The saturation field of the spin-½ Heisenberg chain of linked triangles

Each cell n ∈ ℤ has spins aₙ, bₙ and cₙ of length ½ (ħ = 1), and

H = H₀ − h Sᶻ_total, with H₀ = Σₙ [aₙ·bₙ + bₙ·cₙ + aₙ·cₙ − 0.75 cₙ·aₙ₊₁].

Bracket h_sat, the least h at which the polarized state is a ground state.

Upper bounds are rounded up.

The polarized state has ⟨H₀⟩ = 3 × 1/4 − 0.75 × 1/4 = 0.5625 per cell. A magnon (one spin lowered by a step) of momentum k costs an eigenvalue of h + T, where the Hermitian matrix T has

T_aa = −0.625, T_bb = −1, T_cc = −0.625, T_ab = 0.5, T_ac = 0.5 − 0.375 e^(−ik), T_bc = 0.5.

With u = cos k, det(h + T) = (h − 1.5)(h² − 0.75h + 0.375u − 0.375). The largest root in h is the same at every k (a flat band). Below it a magnon lowers the energy, so h_sat ≥ h₁ = 1.5.

For each spin let ν = ½ − Sᶻ and β = S⁺. Then, summing the quadratic form over sites, H = const + β†(h + T)β + V, with

V = Σₙ [ν(aₙ)ν(bₙ) + ν(bₙ)ν(cₙ) + ν(aₙ)ν(cₙ) − 0.75 ν(cₙ)ν(aₙ₊₁)].

At h = 1.5, with |A|² = A†A, β†(h + T)β = Σₙ [(1/2) |a⁺ₙ + b⁺ₙ + c⁺ₙ|² + (3/8) |c⁺ₙ − a⁺ₙ₊₁|²]. Magnons attract through ν(cₙ)ν(aₙ₊₁), so h₁ might not suffice.

From above, H is the sum of the translates of

K = a₁·b₁ + b₁·c₁ + a₁·c₁ − (3/4) c₁·a₂ − h[(1/2) (aᶻ₁ + aᶻ₂) + bᶻ₁ + cᶻ₁],

whose polarized state lies below all its states with 1, 2, 3 and 4 magnons beyond h ≈ 2.476, 1.180, 0.703 and 0.000, so h_sat ≤ 2.476. Adding to K the best terms that cancel between translates gives 1.50001.

So 1.5 ≤ h_sat ≤ 1.50001, which is within 0.00001 of h₁. The upper bound comes from K with the best terms added, by a separate certificate that is not printed.

With coupling g on cₙ·aₙ₊₁, the cluster a₁…c₂ confirms each h₁ as h_sat to 0.00001:

g | h₁ | reached at
each of −0.375, −1.125, −1.5, −2.25 and −3 | 1.5 | every k